13 repelling beads joined by 20 springs

Classical beads a to m move in three dimensions. Each of the springs ab, ah, ak, bc, bi, cd, cl, de, di, ef, em, fg, fi, gh, gj, hi, jk, jm, kl, lm has the energy r²/2, and each of the 78 pairs of beads adds 1/r, r being their distance. Springs can cross. Enclose the lowest energy E₀.

Bounds are rounded outwards (lower ones down, upper ones up), the best c down, and energies in other dimensions up. Gaps come from the printed bounds.

For any w > 0, 1/r ≥ m(w) − wr²/2 with m = (3/2)w^(1/3), and equality at w = 1/r³. Giving each pair a weight w leaves Σ m(w) plus a quadratic form in the positions, with the matrix Ω = L − L(w), where L is the springs' graph Laplacian and L(w) that of the weights. So Ω ⪰ 0 proves E₀ ≥ Σ m(w).

Equal weights. The degrees are 3, 3, 3, 3, 3, 3, 3, 3, 4, 3, 3, 3, 3, and det(λ − L) = λ(λ − 3)³(λ² − 6λ + 6)²(λ² − 8λ + 14)(λ³ − 11λ² + 34λ − 26). Its lowest nonzero root, 1.1442, must cover the eigenvalue 13w of L(w), so w = 0.08801 (rounded down) and E₀ ≥ 52.04.

Paths. There are 20, 32, 24, 2 pairs at graph distances D = 1, 2, 3, 4. Try w = c/D³. By Cauchy–Schwarz a pair's r² is at most D times the sum of r² along a shortest path, so it loads each spring there by c/D², shared equally among such paths. The loads, divided by c, are
ak cl em gj: 1 + 4/4 + 4/9 + (1/4)/16 = 2.4601
jk jm kl lm: 1 + 3/4 + 4/9 + (1/4)/16 = 2.2101
bi di fi hi: 1 + 3/4 + (11/3)/9 + (1/2)/16 = 2.1887
ab ah bc cd de ef fg gh: 1 + 3/4 + (19/6)/9 + (1/2)/16 = 2.1331
Loads up to 1 keep Ω ⪰ 0, so c ≈ 0.4065. The unrounded c gives m ≈ 1.1112, 0.5556, 0.3704, 0.2778 and E₀ ≥ 49.44. Testing Ω directly allows c = 0.5584, for 54.96.

Free weights. E is convex in the Gram matrix of the beads, so its minimum in 12 dimensions is easy to find, and its unrounded distances give the best w, here rounded down.
pairs | D | r | w | m
ab ah bc cd de ef fg gh | 1 | 1.349 | 0.407 | 1.1116
ak cl em gj | 1 | 1.476 | 0.31 | 1.0152
bi di fi hi | 1 | 1.386 | 0.375 | 1.0817
jk jm kl lm | 1 | 1.362 | 0.395 | 1.1006
ac ag ce eg | 2 | 2.233 | 0.0898 | 0.6717
ai ci ei gi | 2 | 1.973 | 0.13 | 0.7599
aj al ck cm ej el gk gm | 2 | 2.285 | 0.0838 | 0.6564
bd bh df fh | 2 | 1.853 | 0.157 | 0.8092
bf dh | 2 | 2.621 | 0.0555 | 0.5722
bk bl dl dm fj fm hj hk | 2 | 2.270 | 0.0854 | 0.6606
jl km | 2 | 1.926 | 0.139 | 0.7770
ad af be bg cf ch dg eh | 3 | 2.770 | 0.047 | 0.5413
am cj ek gl | 3 | 2.874 | 0.0421 | 0.5218
bj bm dj dk fk fl hl hm | 3 | 2.954 | 0.0388 | 0.5078
ij ik il im | 3 | 2.702 | 0.0507 | 0.5552
ae cg | 4 | 3.158 | 0.0317 | 0.4747
Ω has the diagonal 1.231, 1.099, 1.231, 1.099, 1.231, 1.099, 1.231, 1.099, 1.777, 1.252, 1.252, 1.252, 1.252, and exact elimination finds only the positive pivots 1.23, 0.813, 0.853, 0.793, 0.844, 0.753, 0.759, 0.482, 0.002, 0.502, 0.009, 0.009. So E₀ ≥ 57.530. Weights of 14 digits (0.01 s) give 57.555451, and with the best of 150 descents in 3D,
57.555451 ≤ E₀ ≤ 57.555452.

Relative to the upper bound, the gap is 9.6% with equal weights, 14% with paths, 4.5% with the best c and under 0.0001% with free weights. The relaxed optimum spans 3 dimensions (numerically), with Σx² = 10.6, 10.3, 10.3 along its principal axes. The best energies found in 1D (88.2727) and in 2D (62.6181) obey the same bound.